A lower bound from an effective Hamiltonian: one C–N σ bond and one C–O σ bond of uracil

Uracil (C₄H₄N₂O₂, SMILES O=c1cc[nH]c(=O)[nH]1, with its heavy atoms numbered from the left). Bond lengths in Å: N5–C6 1.38; C6–O7 1.21. We keep 4 electrons in 4 localized RHF/6-31G orbitals, and freeze the other 54. Filled in the mean field: 1 = σ(C6–O7), 2 = σ(N5–C6). Empty: 3 = σ*(N5–C6), 4 = σ*(C6–O7).
H = Σ h_pq E_pq + ½ Σ (pq|rs) (E_pq E_rs − δ_qr E_ps), where E_pq = a†_p↑ a_q↑ + a†_p↓ a_q↓. It is defined by these rounded integrals, in millihartree, with h_pq = h_qp and (pq|rs) = (qp|rs) = (rs|pq). Any others are small, and are set to zero.
h11 = −2973, h22 = −2611, h33 = −1491, h44 = −1367, h12 = −107, h13 = 28, h14 = −56, h23 = 137, h24 = −34, h34 = 84
(11|11) = 896, (11|22) = 408, (11|33) = 463, (11|44) = 772, (22|22) = 783, (22|33) = 699, (22|44) = 424, (33|33) = 684, (33|44) = 476, (44|44) = 721
(12|12) = 9, (13|13) = 17, (14|14) = 179, (23|23) = 167, (24|24) = 17, (34|34) = 29
(11|13) = 18, (11|14) = −86, (11|23) = −97, (11|24) = 31, (11|34) = −10, (22|12) = 9, (22|13) = −27, (22|14) = 75, (22|23) = 46, (22|24) = −16, (22|34) = −16, (33|12) = 7, (33|13) = −18, (33|14) = 77, (33|23) = 11, (33|24) = −11, (33|34) = −8, (44|13) = 14, (44|14) = −63, (44|23) = −99, (44|24) = 21, (44|34) = −3
(12|13) = −10, (12|14) = 11, (12|23) = −10, (12|24) = 9, (12|34) = −13, (13|14) = −8, (13|23) = −5, (13|24) = −10, (13|34) = 17, (14|23) = −30, (14|24) = −10, (14|34) = 11, (23|24) = −8, (23|34) = −12, (24|34) = −18

The aim is a lower bound on the lowest singlet level from a small matrix. The search is for the few configurations that have to be treated exactly. The exact low levels and their states were computed first, by diagonalization. No proof relies on them, but they were used to pose the problem, and help to choose where to start, which bounds to try or keep and when to stop. A ket such as |2ud0⟩ is the normalized, spin-adapted configuration with those occupations n1, n2, …, where u and d are single electrons that raise and lower the running spin by ½ (Condon–Shortley phases, creators in orbital order). Numbers are shown rounded, so 0.00 need not be exactly zero, and bounds are rounded outwards. Any number whose inputs aren't all shown comes from unrounded values, and a list of the lowest or largest may stop within a tie.

Setting up
E₁ ≤ E₂ ≤ … are the levels of H on the 20 singlet configurations of 4 electrons.
Measure energies from ⟨2200|H|2200⟩ = 2h11 + 2h22 + (11|11) + (22|22) + 4(11|22) − 2(12|12) = −2·2973 − 2·2611 + 896 + 783 + 4·408 − 2·9 = −7875. The mean field of |2200⟩, F_pq = h_pq + Σ_r n_r [(pq|rr) − ½(pr|rq)], has F11 = −1270, F22 = −1021, F33 = 649, F44 = 829, F12 = −98 and F34 = 48, with the rest at most 2 in size.
The lowest diagonal energies:
  |2200⟩ at 0
  ⟨2ud0|H|2ud0⟩ = F33 − F22 − (22|33) + 2(23|23) = 649 + 1021 − 699 + 2·167 = 1305 (σ(N5–C6) → σ*(N5–C6))
  ⟨2u0d|H|2u0d⟩ = F44 − F22 − (22|44) + 2(24|24) = 829 + 1021 − 424 + 2·17 = 1460 (σ(N5–C6) → σ*(C6–O7))
  |u2d0⟩ at 1490, |u20d⟩ at 1685, |2020⟩ at 2345

Round 1
Gershgorin's theorem, with positive weights w, comes from a square (w_g c_f ± w_f c_g)² in the amplitudes of each two coupled configurations. Outside a chosen model space, it puts H above the diagonal matrix G_f = H_ff − R_f/w_f, with R_f = Σ |H_fg| w_g over the others outside. If the model space has m configurations, then by min-max level m + 1 is at least the lowest row G_f.
Take |2200⟩ as the model space. Equal weights give:
  |2ud0⟩: 1305 − (179 to |0ud2⟩ + 81 to |u2d0⟩ + 50.9 to |2020⟩ + 266.5 to 13 others) = 727.6
  |2u0d⟩: 1460 − (164 to |20ud⟩ + 148 to |ud02⟩ + 78 to |u20d⟩ + 280 to 13 others) = 790
The other 17 rows are at least 846. So E₂ ≥ 727. Ten targets for unequal weights were also tried in the fold below, but gain little or nothing. Solving numerically puts the best energy e for the fold below near −30. For comparison, first take e = 0.
Let i and j run over a model space, and on the span of the other configurations let H be at least a diagonal matrix with entries b_f > e. Completing the square in their amplitudes folds them into the effective Hamiltonian M_ij = H_ij − Σ_f H_if H_fj/(b_f − e) (Löwdin's partitioning). As H − e has no more negative eigenvalues than M − e, and M falls as e rises, level k is at least the lesser of e and M's k-th eigenvalue.
Fold into |2200⟩, with b_f = G_f and e = 0. The largest terms:
  |2020⟩: coupling 167; H_ff = 2345, b_f − e = 1737
  |uudd⟩: coupling −35; H_ff = 2827, b_f − e = 2218
  |udud⟩: coupling 40; H_ff = 2523, b_f − e = 1572
  |0202⟩: coupling 179; H_ff = 3085, b_f − e = 2521
Then:
  M11 = 0 − 167²/1737 − 179²/2521 − 40²/1572 − … = −30.8
So E₁ ≥ −30.8. As e falls from 0, M rises at the rate Σ H_1f²/(b_f − e)² = 0.015 at first, so the two meet below −31/1.015 = −30, rounded up.
Fold into |2200⟩, with b_f = G_f and e = −30. The largest terms:
  |2020⟩: coupling 167; H_ff = 2345, b_f − e = 1767
  |uudd⟩: coupling −35; H_ff = 2827, b_f − e = 2248
  |udud⟩: coupling 40; H_ff = 2523, b_f − e = 1602
  |0202⟩: coupling 179; H_ff = 3085, b_f − e = 2551
Then:
  M11 = 0 − 167²/1767 − 179²/2551 − 40²/1602 − … = −30.31
So E₁ ≥ −30.4.
A configuration with the coupling v to M's eigenvector costs the bound v²/(b_f − e), against a second-order estimate of v²/(H_ff − e). Moving it into the model space should save about the difference, but moving in a low configuration may instead raise every b_f.
Candidates:
  |2ud0⟩: H_ff = 1305, v = −1.4, cost 0.003, estimate 0.001
  |2020⟩: H_ff = 2345, v = 167, cost 16, estimate 12
  |u2d0⟩: H_ff = 1490, v = 2.8, cost 0.009, estimate 0.005
  |0202⟩: H_ff = 3085, v = 179, cost 13, estimate 10
Moving in each one, with a new scan of the targets for each, but keeping equal weights where they do nearly as well:
  |2ud0⟩, with equal weights: E₁ ≥ −29.87
  |2020⟩, with equal weights: E₁ ≥ −26.38
  |u2d0⟩, with equal weights: E₁ ≥ −30.07
  |0202⟩, with equal weights: E₁ ≥ −28.12

Round 2
Take |2200⟩ and |2020⟩ as the model space. Equal weights give:
  |2ud0⟩: 1305 − (179 to |0ud2⟩ + 81 to |u2d0⟩ + 50 to |u02d⟩ + 217 to 12 others) = 778
  |2u0d⟩: 1460 − (164 to |20ud⟩ + 148 to |ud02⟩ + 78 to |u20d⟩ + 263 to 12 others) = 807
The other 16 rows are at least 861. So E₃ ≥ 778.
Fold into |2200⟩ and |2020⟩, with b_f = G_f and e = −26.38. The largest terms:
  |2ud0⟩: couplings −1.4, −51; H_ff = 1305, b_f − e = 805
  |20ud⟩: couplings −11, 91; H_ff = 2746, b_f − e = 2106
  |ud20⟩: couplings 7.1, −124; H_ff = 2550, b_f − e = 1956
  |0202⟩: couplings 179, 0; H_ff = 3085, b_f − e = 2548
  |0022⟩: couplings 0, 179; H_ff = 5410, b_f − e = 4975
Then:
  M11 = 0 − 179²/2548 − 40²/1603 − 35²/2297 − … = −14.53
  M22 = 2345 − 124²/1956 − 179²/4975 − 91²/2106 − … = 2321.32
  M12 = 167 − 35·52/2297 + 11·91/2106 + 7.1·124/1956 + … = 166.74
M's lower triangle:
  |2200⟩: −14.53
  |2020⟩: 166.74, 2321.32
Its eigenvalues are −26.37 and 2333.16. So E₁ ≥ −26.38.
The eigenvector for E₁ is (1.00, −0.07). Candidates:
  |2ud0⟩: H_ff = 1305, v = 2.2, cost 0.006, estimate 0.004
  |u2d0⟩: H_ff = 1490, v = 1.8, cost 0.004, estimate 0.002
  |uudd⟩: H_ff = 2827, v = −30.9, cost 0.42, estimate 0.33
  |udud⟩: H_ff = 2523, v = 39.6, cost 0.98, estimate 0.62
  |0202⟩: H_ff = 3085, v = 179, cost 13, estimate 10
Moving in each pair, with a new scan of the targets for each, but keeping equal weights where they do nearly as well:
  |2ud0⟩ and |u2d0⟩, with equal weights: E₁ ≥ −26.24
  |2ud0⟩ and |uudd⟩, with equal weights: E₁ ≥ −25.73
  |2ud0⟩ and |udud⟩, with equal weights: E₁ ≥ −25.76
  |2ud0⟩ and |0202⟩, with t = 0.9 H_ff − 340: E₁ ≥ −24.09
  |u2d0⟩ and |uudd⟩, with equal weights: E₁ ≥ −25.64
  |u2d0⟩ and |udud⟩, with equal weights: E₁ ≥ −25.68
  |u2d0⟩ and |0202⟩, with t = 0.9 H_ff − 320: E₁ ≥ −24.08
  |uudd⟩ and |udud⟩, with equal weights: E₁ ≥ −25.43
  |uudd⟩ and |0202⟩, with equal weights: E₁ ≥ −23.94
  |udud⟩ and |0202⟩, with equal weights: E₁ ≥ −23.66

Round 3
Take |2200⟩, |2020⟩, |udud⟩ and |0202⟩ as the model space. Equal weights give:
  |2ud0⟩: 1305 − (179 to |0ud2⟩ + 81 to |u2d0⟩ + 50 to |u02d⟩ + 210.2 to 11 others) = 784.8
  |2u0d⟩: 1460 − (164 to |20ud⟩ + 148 to |ud02⟩ + 78 to |u20d⟩ + 203 to 10 others) = 867
The other 14 rows are at least 921. So E₅ ≥ 784.
Fold into |2200⟩, |2020⟩, |udud⟩ and |0202⟩, with b_f = G_f and e = −23.66. The largest terms:
  |20ud⟩: couplings −11, 91, −131, 0; H_ff = 2746, b_f − e = 2234
  |ud20⟩: couplings 7.1, −124, 82, 0; H_ff = 2550, b_f − e = 2036
  |uudd⟩: couplings −35, −52, −270, −52; H_ff = 2827, b_f − e = 2616
  |ud02⟩: couplings 14, 0, 89, −124; H_ff = 2891, b_f − e = 2337
  |02ud⟩: couplings −11, 0, −118, 81; H_ff = 3145, b_f − e = 2674
  |0022⟩: couplings 0, 179, 40, 167; H_ff = 5410, b_f − e = 5180
Then:
  M11 = 0 − 35²/2616 − 17²/3077 − 17²/3195 − … = −0.87
  M22 = 2345 − 124²/2036 − 179²/5180 − 91²/2234 − … = 2322.32
  M33 = 2523 − 270²/2616 − 131²/2234 − 118²/2674 − … = 2469.97
  M44 = 3085 − 124²/2337 − 167²/5180 − 81²/2674 − … = 3067.77
  M24 = 0 − 179·167/5180 − 52·52/2616 − 17·16/891 + … = −7.64
M's lower triangle:
  |2200⟩: −0.87
  |2020⟩: 166.89, 2322.32
  |udud⟩: 34.54, 5.61, 2469.97
  |0202⟩: 179.22, −7.64, 3.87, 3067.772
Its eigenvalues are −23.66, 2333.74, 2470.84 and 3078.27. So E₁ ≥ −23.66.

A trial state for E₁
Let ψ be the normalized lowest state in a trial space of selected configurations, with the mean μ (an upper bound), the residual r = (H − μ)ψ and the variance σ² = |r|². Select |2200⟩, |2020⟩, |udud⟩ and |0202⟩. Then μ = −22.7 and σ² = 2610. Here ψ = 1.00|2200⟩ − 0.07|2020⟩ − 0.06|0202⟩ − 0.02|udud⟩.
The largest |r| are 24 on |uudd⟩, 23 on |0022⟩ and 20 on |ud02⟩. Totals above each cut:
  above 20: two configurations, gain 0.29, share 41%
  above 10: eight configurations, gain 0.78, share 98%
  above 2: 13 configurations, gain 0.81, share 99.994%
Here the gains are second-order estimates, and the shares are parts of |r|². Add all above 10, which takes the trial space from four to 12 configurations. Then μ = −23.5 and σ² = 53.6.

Result
So E₁ lies in [−23.66, −23.5], a window of 0.16. Diagonalization gives E₁ = −23.5350 and E₂ = 1232 (computed).

A second case: 4 electrons in a triplet, with the same Hamiltonian

The aim is a lower bound on the lowest triplet level from a small matrix. The search is for the few configurations that have to be treated exactly. Again the exact levels and states were used to pose the problem, and help to choose where to start, which bounds to try or keep and when to stop.

Setting up
E₁ ≤ E₂ ≤ … are the levels of H on the 15 triplet configurations of 4 electrons.
Measure energies from ⟨2uu0|H|2uu0⟩ = 2h11 + h22 + h33 + (11|11) + 2(11|22) + 2(11|33) + (22|33) − (12|12) − (13|13) − (23|23) = −2·2973 − 2611 − 1491 + 896 + 2·408 + 2·463 + 699 − 9 − 17 − 167 = −6904. The mean field of |2uu0⟩ has F11 = −1219, F22 = −797, F33 = 375.5, F44 = 875, F12 = −93, F13 = 15, F23 = −18.5 and F34 = 56, with the rest at most 4 in size.
The lowest diagonal energies:
  |2uu0⟩ at 0, |u20u⟩ at 356, |2u0u⟩ at 455, |u2u0⟩ at 485, |uduu⟩ at 1494, |uu20⟩ at 1561

Round 1
Take |2uu0⟩ as the model space. To reach a target t, start at w = 1 and keep raising each weight to the first whole number above R_f/(H_ff − t).
Take the target t = 210, the best for the fold below of ten that were tried, each raised by bisection as far as limited weights allow. Three rows fall short, needing 430/146 = 2.9 for |u20u⟩, 534/245 = 2.2 for |2u0u⟩ and 470/275 = 1.7 for |u2u0⟩. The weights settle at 7 for |u20u⟩; 5 for |2u0u⟩; 4 for |u2u0⟩; 1 elsewhere. For example:
  |u20u⟩: 356 − (98·5 to |2u0u⟩ + 58·4 to |u2u0⟩ + 274 to 11 others)/7 = 214
Solving numerically puts the best energy e for the fold below near −54. For comparison, first take e = 0.
Fold into |2uu0⟩, with b_f = G_f and e = 0. The largest terms:
  |2u0u⟩: coupling 64; H_ff = 455, b_f − e = 223
  |u2u0⟩: coupling 91; H_ff = 485, b_f − e = 267
  |u20u⟩: coupling 13; H_ff = 356, b_f − e = 214
  |0uu2⟩: coupling 179; H_ff = 3075, b_f − e = 2619
Then:
  M11 = 0 − 91²/267 − 64²/223 − 179²/2619 − … = −64.4
So E₁ ≥ −64.4. As e falls from 0, M rises at the rate Σ H_1f²/(b_f − e)² = 0.21 at first, so the two meet below −64.4/1.21 = −53.
Fold into |2uu0⟩, with b_f = G_f and e = −54. The largest terms:
  |2u0u⟩: coupling 64; H_ff = 455, b_f − e = 277
  |u2u0⟩: coupling 91; H_ff = 485, b_f − e = 321
  |u20u⟩: coupling 13; H_ff = 356, b_f − e = 268
  |0uu2⟩: coupling 179; H_ff = 3075, b_f − e = 2673
Then:
  M11 = 0 − 91²/321 − 64²/277 − 179²/2673 − … = −55.03
So E₁ ≥ −55.1.
Candidates:
  |2u0u⟩: H_ff = 455, v = 64, cost 15, estimate 8.0
  |u2u0⟩: H_ff = 485, v = 91, cost 26, estimate 15
  |u20u⟩: H_ff = 356, v = 13, cost 0.63, estimate 0.41
Moving in each one, with a new scan of the targets for each:
  |2u0u⟩, with t = 200: E₁ ≥ −44.5
  |u2u0⟩, with t = 240: E₁ ≥ −43.0
  |u20u⟩, with t = 380: E₁ ≥ −43.3

Round 2
Take |2uu0⟩ and |u2u0⟩ as the model space.
Take the target t = 240. Two rows fall short, needing 372/116 = 3.2 for |u20u⟩ and 521/215 = 2.4 for |2u0u⟩. The weights settle at 8 for |u20u⟩; 6 for |2u0u⟩; 1 elsewhere. For example:
  |u20u⟩: 356 − (98·6 to |2u0u⟩ + 167 to |u02u⟩ + 107 to 10 others)/8 = 248
Fold into |2uu0⟩ and |u2u0⟩, with b_f = G_f and e = −43. The largest terms:
  |2u0u⟩: couplings 64, 13; H_ff = 455, b_f − e = 297
  |u20u⟩: couplings 13, 58; H_ff = 356, b_f − e = 291
  |uu20⟩: couplings 1, −97; H_ff = 1561, b_f − e = 1019
  |02uu⟩: couplings 11, −145; H_ff = 2116, b_f − e = 1652
  |0uu2⟩: couplings 179, 10; H_ff = 3075, b_f − e = 2684
Then:
  M11 = 0 − 64²/297 − 179²/2684 − 18²/519 − … = −28.2
  M22 = 485 − 145²/1652 − 58²/291 − 97²/1019 − … = 447.3
  M12 = 91 − 64·13/297 − 13·58/291 + 11·145/1652 + … = 84.9
M's lower triangle:
  |2uu0⟩: −28.2
  |u2u0⟩: 84.95, 447.34
Its eigenvalues are −42.9 and 462.1. So E₁ ≥ −43.
The eigenvector for E₁ is (0.99, −0.17). Candidates:
  |2u0u⟩: H_ff = 455, v = 60.8, cost 12, estimate 7.4
  |20uu⟩: H_ff = 1717, v = −19, cost 0.72, estimate 0.21
  |u20u⟩: H_ff = 356, v = 2.9, cost 0.029, estimate 0.021
  |0uu2⟩: H_ff = 3075, v = 175, cost 11, estimate 9.8
Moving in each pair, with a new scan of the targets for each, but keeping equal weights where they do nearly as well:
  |2u0u⟩ and |20uu⟩, with t = 260: E₁ ≥ −36.75
  |2u0u⟩ and |u20u⟩, with equal weights: E₁ ≥ −36.53
  |2u0u⟩ and |0uu2⟩, with t = 260: E₁ ≥ −35.86
  |20uu⟩ and |u20u⟩, with t = 410: E₁ ≥ −37.69
  |20uu⟩ and |0uu2⟩, with t = 0.6 H_ff + 10: E₁ ≥ −39.90
  |u20u⟩ and |0uu2⟩, with t = 390: E₁ ≥ −37.76

Round 3
Take |2uu0⟩, |u2u0⟩, |2u0u⟩ and |0uu2⟩ as the model space.
Take the target t = 260. One row falls short, needing 264/96 = 2.75 for |u20u⟩. The weights settle at 3 for |u20u⟩; 1 elsewhere. For example:
  |u20u⟩: 356 − (167 to |u02u⟩ + 21 to |uuud⟩ + 76 to 8 others)/3 = 268
Fold into |2uu0⟩, |u2u0⟩, |2u0u⟩ and |0uu2⟩, with b_f = G_f and e = −35.86. The largest terms:
  |20uu⟩: couplings −18, 9, −128, 11; H_ff = 1717, b_f − e = 1341
  |u20u⟩: couplings 13, 58, 98, −10; H_ff = 356, b_f − e = 304
  |uu20⟩: couplings 1, −97, 17, 11; H_ff = 1561, b_f − e = 1185
  |uu02⟩: couplings 11, 18, −130, −28; H_ff = 1902, b_f − e = 1584
  |u0u2⟩: couplings 10, 17, −30, −85; H_ff = 3161, b_f − e = 2778
  |02uu⟩: couplings 11, −145, 10, −40; H_ff = 2116, b_f − e = 1810
Then:
  M11 = 0 − 13²/304 − 18²/950 − 18²/1341 − … = −1.71
  M22 = 485 − 145²/1810 − 58²/304 − 97²/1185 − … = 451.77
  M33 = 455 − 98²/304 − 128²/1341 − 130²/1584 − … = 397.71
  M44 = 3075 − 85²/2778 − 57²/2828 − 30²/950 − … = 3067.85
  M23 = 13 − 58·98/304 + 18·130/1584 + 97·17/1185 + … = −2.17
M's lower triangle:
  |2uu0⟩: −1.71
  |u2u0⟩: 88.64, 451.765
  |2u0u⟩: 57.87, −2.17, 397.71
  |0uu2⟩: 181.31, 10.40, 10.92, 3067.85
Its eigenvalues are −35.86, 404.02, 468.76 and 3078.69. So E₁ ≥ −35.86.

A trial state for E₁
Select |2uu0⟩, |u2u0⟩, |2u0u⟩ and |0uu2⟩. Then μ = −33.76 and σ² = 3100. Here ψ = 0.98|2uu0⟩ − 0.17|u2u0⟩ − 0.12|2u0u⟩ − 0.06|0uu2⟩.
The largest |r| are 36 on |02uu⟩, 25 on |uu02⟩ and 15 on |u0u2⟩. Totals above each cut:
  above 30: one configuration, gain 0.60, share 42%
  above 20: two configurations, gain 0.93, share 62%
  above 10: eight configurations, gain 1.4, share 97%
  above 3: 11 configurations, gain 1.6, share 100%
Add all above 10, which takes the trial space from four to 12 configurations. Then μ = −35.197 and σ² = 94.0.

Result
So E₁ lies in [−35.86, −35.1], a window of 0.76. Diagonalization gives E₁ = −35.403 and E₂ = 276 (computed).